A Delsarte–Yudin test of the matrices of PGL(2, 9) as a ground state of 1/r² on S⁸⁰

N = 720 classical particles lie on the unit sphere in ℝ⁸¹, and r is the chord between two. The energy E sums 1/r² over all 258840 pairs, and E₀ is its minimum. The candidate is the Möbius maps of the projective line over GF(9), as orthogonal 9×9 matrices on the vectors of zero sum, scaled to unit Frobenius norm.

Bounds are rounded outwards (lower ones down, upper ones up). Unlike other decimals, differences from a bound (also as percentages) use its printed value.

If g⁻¹g′ fixes j points, the inner product of g and g′ is (j − 1)/9. Besides the identity, the group has 324 elements with j = 0, 80 elements with j = 1, 315 elements with j = 2.

With t = x·y = 1 − r²/2, a pair has f(t) = 1/(2 − 2t). The zonal polynomials of S⁸⁰ are P₁ = t, P₂ = (81t² − 1)/80, P₃ = (83t³ − 3t)/80, P₄ = (7055t⁴ − 498t² + 3)/6560, P₅ = (1479t⁵ − 170t³ + 3t)/1312, … Decimals are calculated from unrounded values, and then rounded.
t | partners n | f | P₂ | P₃ | P₄ | P₅
−1/9 | 324 | 9/20 | 0 | 2/729 | −85/269001 | −77/807003
0 | 80 | 1/2 | −1/80 | 0 | 3/6560 | 0
1/9 | 315 | 9/16 | 0 | −2/729 | −85/269001 | 77/807003
So E/N = ½ Σ n f = 29039/160. The candidate's structure factors S_k = 1 + Σ n P_k are S₁ = 0, S₂ = 0, S₃ = 83/81, S₄ = 49895/59778, S₅ = 89590/89667, so it's a 2-design. Any configuration's S_k are sums of squares, and for h = Σ c_k P_k,
2E/N = 720c₀ − h(1) + Σ n (f − h) + Σ_(k≥1) c_k S_k.
A bound needs h ≤ f and c₁, c₂, … ≥ 0.

Interpolating f at its own −1/9, −1/9, 0, 0, 1/9, 1/9 gives Newton coefficients 9/20, 81/200, 81/200, 81/200, 729/1600, 6561/12800, and h = 1345/2656 + 0.5191593 P₁ + (7201/13600) P₂ + (207441/385120) P₃ + (269001/564400) P₄ + (89667/197200) P₅. It proves E₀/N ≥ 180.791, and misses the candidate by (c₃S₃ + c₄S₄ + c₅S₅)/2 ≈ 0.70.

In an ideal 3-design, the 719 partners would have Σt = −1, Σt² = 71/9, Σt³ = −1. Gauss quadrature puts them at the roots of 2871t² + 360t − 31, that is at −0.1841, 0.0587, with weights 177.9, 541.1. Let h touch f nearby. The divided differences of f at −2/11, −2/11, 1/15, 1/15 are
order 0: 11/26, 11/26, 15/28, 15/28
order 1: 121/338, 165/364, 225/392
order 2: 1815/4732, 2475/5096
order 3: 27225/66248
Newton's products expand as
t + 2/11 = 2/11 + P₁
(t + 2/11)² = 445/9801 + (4/11) P₁ + (80/81) P₂
(t + 2/11)²(t − 1/15) = 43/29403 + (6773/150645) P₁ + (784/2673) P₂ + (80/83) P₃
So h = 0.5061816 + 0.5159406 P₁ + (15950/31941) P₂ + (272250/687323) P₃. The slack f − h = (27225/66248)(t + 2/11)²(t − 1/15)²/(1 − t) is nonnegative on [−1, 1). Hence E₀/N ≥ (720c₀ − h(1))/2 ≈ (720 × 0.5061816 − 349/182)/2, and
181.266 ≤ E₀/N ≤ 181.494.

These bounds differ by 0.228, which is 41% of the 0.561 saved over random positions. Of the slack, 4.2% comes from t = −1/9, 1.1% from t = 0, 5.4% from t = 1/9 and 89.3% from S₃.

Lower degrees give 179.5 (degree 1, contacts at −0.001) and 180.49 (degree 2, contacts at −1, 0.01).